Vibrational levels v = 0 to 6 of ⁴⁰Ca³⁵Cl

The ²Σ⁺ state of ⁴⁰Ca³⁵Cl, not rotating and with electron spin ignored, is modelled in cm⁻¹ on the whole line by

H = −1.528 d²/dx² + V, V = 21600y² + 500y³ + 1000y⁴ − 400y⁵, y = 1 − e⁻ˣ < 1.

Here x = 1.3(r − 2.476) for a bond length r in Å, and the reduced mass 18.65 u gives the kinetic coefficient K = 1.528. V was fitted to CCSD(T)/def2-TZVPP energies from 2.19 to 2.83 Å (rms error 2 cm⁻¹ about its unrounded minimum) and made to keep a single well outside that range; the rounded numbers define H.

Enclose the eigenvalues E₀ < … < E₆. Could a single Morse curve have these 7 levels? All claims are about this model, not about experiment.

Bounds, including derived ones and any figure marked "at least", are rounded outwards (lower ones down, upper ones up). Unless stated otherwise, widths and differences come from the printed numbers.

A lower bound on E₆ from a trial function needs one on E₇ first. The Morse curve M = 21700(y + 0.0008)² − 6 lies under V, since V − M ≈ 5.986 − 34.72y − 100y² + 500y³ + 1000y⁴ − 400y⁵ is never negative for y ≤ 1 (Sturm's theorem). Its levels, 364.4759(v + ½) − 1.528(v + ½)² − 6, are lower bounds by the min–max principle: E₀ ≥ 175.8, E₁ ≥ 537.2, E₂ ≥ 895.6, E₃ ≥ 1250.9, E₄ ≥ 1603.1, E₅ ≥ 1952.3, E₆ ≥ 2298.5 and E₇ ≥ 2641.6.

As trial functions take φ_v = exp(−(118.78 − v)x − 119.2e⁻ˣ) L_v^(237.56 − 2v)(238.4e⁻ˣ), with L a Laguerre polynomial. They are the eigenfunctions of a Morse curve close to 21711(y + 0.000671)², and their mean energies ε and variances σ² are rational. Kato's inequalities, ε − σ²/(β − ε) ≤ E_v ≤ ε + σ²/(ε − α) for E_(v−1) ≤ α < ε < β ≤ E_(v+1), pass each level's best bound so far to its neighbour. Going down, the first step is 2303.58592 − 13.605/(2641.6 − 2303.58592) for E₆. Going up from E₀ ≤ 181.3584, the first step is 541.95388 + 5.7635/360.59548 for E₁.

v | ε | σ² | lower | upper
0 | 181.35834 | 2.602 | 181.3511 | 181.3584
1 | 541.95388 | 5.7635 | 541.9377 | 541.9699
2 | 899.80099 | 6.0634 | 899.7839 | 899.8180
3 | 1254.89364 | 5.1238 | 1254.8791 | 1254.9081
4 | 1607.22590 | 4.7446 | 1607.2123 | 1607.2394
5 | 1956.79192 | 6.8781 | 1956.7720 | 1956.8116
6 | 2303.58592 | 13.605 | 2303.5456 | 2303.6252

Lehmann's method uses all functions at once: if (H − λ)(H − 2641.6) is negative on a j-dimensional space, at least j levels lie between λ and 2641.6, and as at most 7 lie below that, E_(7−j) > λ. Take exp(−(112.78 + k)x − 119.2e⁻ˣ) for k = 0, …, N − 1, which span φ₀ to φ₆ at N = 7. With Ritz values from above, the widths for some of the levels, in parts per million of the fundamental (360.6 cm⁻¹), are as follows. The first row is the table above, and the others are taken before rounding. Only the first row's time includes optimizing the exponents.

functions | E₀ | E₁ | E₃ | E₄ | E₅ | E₆ | time
one each | 20 | 89 | 80 | 75 | 110 | 220 | 700 ms
N = 7 | <0.001 | 0.0013 | 0.23 | 8.9 | 20 | 88 | 8 ms
N = 11 | <0.001 | <0.001 | <0.001 | <0.001 | 0.0013 | 0.47 | 10 ms
N = 15 | <0.001 | <0.001 | <0.001 | <0.001 | <0.001 | <0.001 | 20 ms

For v = 2 and 3, ε is provably below E_v (by up to 0.0016), so the mean alone would have been a false upper bound. The best of these enclosures for ⁴⁰Ca³⁵Cl, rounded outwards, are:

v | E_v | E_v − 2E_(v−1) + E_(v−2)
0 | [181.35157, 181.35158] | –
1 | [541.95204, 541.95205] | –
2 | [899.80204, 899.80205] | [−2.75049, −2.75045]
3 | [1254.89522, 1254.89523] | [−2.75684, −2.75680]
4 | [1607.22536, 1607.22537] | [−2.76306, −2.76302]
5 | [1956.78631, 1956.78632] | [−2.76921, −2.76917]
6 | [2303.57206, 2303.57207] | [−2.77522, −2.77518]

A Morse spectrum has equal second differences, so these levels are not one. Extrapolating it from the lowest three gives 15E₂ − 24E₁ + 10E₀ for v = 6. That lies in [2303.69710, 2303.69759], and is too high by at least 0.12 cm⁻¹.

Gaps and ratios use the printed bounds unless stated. Intermediate decimals and uncertified values are each rounded from full precision.